Ground state of 6 logarithmic charges on the half-line x > 0 beside 1 fixed charge

6 classical unit charges move on the half-line x > 0, with the pair energy −ln|x − x′|. Each also has the energy U(x) = (1/2)x − (3/2) ln|x|, from a uniform field and a charge 3/2 fixed at 0. Find the lowest energy E₀, and how close small clusters come to it from below.

Bounds are rounded outwards (lower ones down, upper ones up). Gaps come from the printed bounds.

With the order fixed, every term is convex, so the energy lies above its tangent plane and a stationary point is that sector's minimum. Following Stieltjes, let y = Π(x − x_i). The force on x_i from the other mobile charges is y″/(2y′), and must equal U′ = 1/2 − (3/2)/x. So xy″ + (−x + 3)y′ vanishes at all 6 zeros of y, and is a multiple of y. The leading power fixes the factor as −6.

The operator acts as x ↦ −x + 3, x² ↦ −2x² + 8x, x³ ↦ −3x³ + 15x², x⁴ ↦ −4x⁴ + 24x³, x⁵ ↦ −5x⁵ + 35x⁴, x⁶ ↦ −6x⁶ + 48x⁵. Matching powers from the top, each coefficient is the one before times −48, −35/2, −8, −15/4, −8/5, −1/2, so y is proportional to the Laguerre polynomial x⁶ − 48x⁵ + 840x⁴ − 6720x³ + 25200x² − 40320x + 20160, with zeros at 0.89, 2.433, 4.766, 8.048, 12.6, 19.262.

The energy needs only symmetric functions. The discriminant Π(x_i − x_j)² is 2³⁶·3¹²·5⁷·7⁴, while |y(0)| = 2⁶·3²·5·7 and Σx = 48. So
E₀ = 24 − 27 ln 2 − 9 ln 3 − 5 ln 5 − 3.5 ln 7,
which lies between −19.460360 and −19.460359.

Cluster bounds, for comparison. Averaging over all subsets of m charges, E is 30/(m(m − 1)) times the mean energy of a subset in the weaker field tU, with t = (m − 1)/5. The same equation gives a subset's minimum. The last column is the gap per pair, relative to the unit coupling.
m | t | polynomial | best positions | minimum | factor | lower bound | gap
2 | 1/5 | x² − 16x + 24 | 1.675, 14.325 | −1.891003 | 15 | −28.366 | 59%
3 | 2/5 | x³ − 24x² + 132x − 132 | 1.284, 6.243, 16.474 | −4.77700 | 5 | −23.885 | 29%
4 | 3/5 | 9x⁴ − 288x³ + 2736x² − 8512x + 6384 | 1.089, 4.009, 9.157, 17.745 | −8.68924 | 5/2 | −21.724 | 15%
5 | 4/5 | 4x⁵ − 160x⁴ + 2160x³ − 11880x² + 25245x − 15147 | 0.971, 3, 6.269, 11.145, 18.616 | −13.59149 | 3/2 | −20.388 | 6.2%